The inverse-distance sum at As in AsH⁺ from energy bounds alone

AsH⁺ has a bond of 1.54 Å, with z pointing from As to H. Ĥ is the Coulomb Hamiltonian of 5 electrons (28 more are frozen) in 11 orbitals: 7σ² 8σ² 4π¹ of Hartree–Fock (ROHF) in cc-pVTZ, and the 8 virtual combinations with the largest summed exchange integrals with them. Its rounded integrals define a finite-basis problem, not the continuum one. Energies are in mEh, with totals counted from E(ROHF) = −2234.463 Eh. The spin-averaged Fock levels are 7σ −1057 (82% on As), 8σ −734 (68% on As), 4π −446/6, 9σ 330, 5π 613/1072, 2δ 669, 10σ 848, 6π 1187 and 11σ 1586. Percentages are uncertified weights of orbitals on atoms and, below, of vectors in excitations i → a of the ROHF determinant (only the largest are listed).

ψ is the lowest of 1369 ²B₁ states (in C₂v), and A is the inverse-distance sum at As, Σ1/r over the active electrons, with r measured from the As nucleus (in a₀⁻¹). Operators are projected on these states. Enclose ⟨A⟩ in ψ from the concavity of the lowest energy of Ĥ + λA, using a sharp floor under the second level and these trial states, found anew at each λ in fixed orbitals: configuration interaction truncated by excitation rank. Bounds are rounded outwards. Widths are taken from the printed bounds; other table entries, intermediate steps and diagnostics use unrounded values.

As exceptions, the worked example's bounds on ⟨A⟩, its δ, each λ* and ratios quoted in the text come from the printed numbers. The Ritz bound U is rounded up, and Temple's L down.

Shell by shell, ROHF gives 2×0.6146 (7σ) + 2×0.5060 (8σ) + 0.5428 (4π) ≈ 2.784. A's spectrum lies between A₋ = 1.8 and A₊ = 3.97. With ψ as a trial state, the lowest ²B₁ level of Ĥ + λ(A − 2.78) obeys E₀(λ) ≤ E₀(0) + λ(⟨A⟩ − 2.78). So ⟨A⟩ is enclosed by a Ritz bound U ≥ E₀(0) and Temple's L = E − σ²/(β − E) ≤ E₀(±λ), where E and σ are a trial state's mean energy and spread. β is the second level (at λ = 0, 89% 8σ → 9σ) rounded down, and is proved by an untimed Cholesky factorization after lifting the lowest state. λ is in mEh per a₀⁻¹.

CISD (132 functions) has U = −62.31. At λ = 200, L = −63.973 − 74.316²/(618 + 63.973) ≈ −72.08, so ⟨A⟩ ≥ 2.78 + (−72.08 + 62.31)/200 ≈ 2.73. At λ = −200, L = −68.039 − 74.387²/(566 + 68.039) ≈ −76.77, so ⟨A⟩ ≤ 2.78 + (−62.31 + 76.77)/200 ≈ 2.86.
λ | E | σ | β | L | ⟨A⟩
−1000 | −171.77 | 126 | 366 | −201.38 | ≤ 2.92
−500 | −91.23 | 89.8 | 515 | −104.54 | ≤ 2.87
−200 | −68.04 | 74.4 | 566 | −76.77 | ≤ 2.86
−100 | −64.23 | 71.9 | 581 | −72.24 | ≤ 2.88
−50 | −63.04 | 71.2 | 588 | −70.84 | ≤ 2.96
0 | −62.31 | 71.0 | 595 | −70.00 | –
50 | −62.05 | 71.3 | 601 | −69.71 | ≥ 2.63
100 | −62.24 | 71.9 | 607 | −69.97 | ≥ 2.70
200 | −63.97 | 74.3 | 618 | −72.08 | ≥ 2.73
500 | −79.63 | 88.0 | 645 | −90.31 | ≥ 2.72
1000 | −138.34 | 117 | 664 | −155.27 | ≥ 2.68

Summed over excited states, the uncertified curvature −E₀″(0) is χ = 2×0.109²/788 (61% 8σ → 9σ) + 2×0.122²/1430 (38% 4π → 6π) + 2×0.122²/1464 (47% 8σ → 2δ) + 2×0.127²/1550 (62% 7σ → 10σ) + … ≈ 0.000192. If the uncertainty δ = U − L(0) = 7.69 and χ stayed constant, ±λ would give a width of 2δ/λ + χλ, which is least, 0.11, at λ* = √(15.38/0.000192) ≈ 280. Of the actual 0.13, rounding aside, about 57% comes from the errors of L, 32% from curvature and the rest from the error of U.

For each trial space, trying round λ in a range set by λ*, the excitation gap and A's spread, and with the width in units of 0.00579, the distance from ROHF's 2.78411 to the uncertified true 2.78990:
trial | dimension | ms each | δ | λ* | best λ tried | lower | upper | width
ROHF | 1 | <0.1 | 220 | 1500 | 1000, −500 | 2.3 | 3.5 | 210
CIS | 15 | 0.3 | 200 | 1400 | ±1000 | 2.55 | 3.12 | 98
CISD | 132 | 2 | 7.7 | 280 | ±200 | 2.73 | 2.86 | 22
CISDT | 540 | 23 | 4.0 | 200 | ±200 | 2.752 | 2.831 | 14
CISDTQ | 1117 | 190 | 0.031 | 18 | ±20 | 2.7864 | 2.7934 | 1.2

From CISD to CISDTQ, δ shrinks 250-fold and the width 19-fold. The ROHF value, 2.78411, is first excluded by CISDTQ, and that proves that correlation in this space raises ⟨A⟩ by 0.0022 to 0.0093 a₀⁻¹. Of the uncertified shift, 0.00579, changes of occupation (chiefly 7σ −0.027, 8σ −0.033, 4π +0.018, 9σ +0.019 and 5π +0.010) supply 0.00644. The other −0.00065 is off-diagonal, A_pq times the density matrix, with its largest terms from 8σ–9σ (2×0.112×(−0.00797) ≈ −0.0018), 4π–6π (2×0.222×0.00398 ≈ 0.0018) and 8σ–11σ (2×0.109×0.00547 ≈ 0.0012).

Varying As–H, with new orbitals, CISDTQ gives:
As–H | ROHF value | β − U | δ | λ | lower | upper
1.30 Å | 2.8718 | 812 | 0.023 | ±20 | 2.8729 | 2.8774
1.54 Å | 2.7841 | 659 | 0.031 | ±20 | 2.7864 | 2.7934
1.80 Å | 2.72 | 485 | 0.056 | ±20 | 2.723 | 2.736
2.10 Å | 2.6716 | 332 | 0.12 | ±20 | 2.675 | 2.697
2.50 Å | 2.6341 | 220 | 0.29 | ±50 | 2.635 | 2.671

So ⟨A⟩ falls at each step from 1.30 Å to 2.50 Å.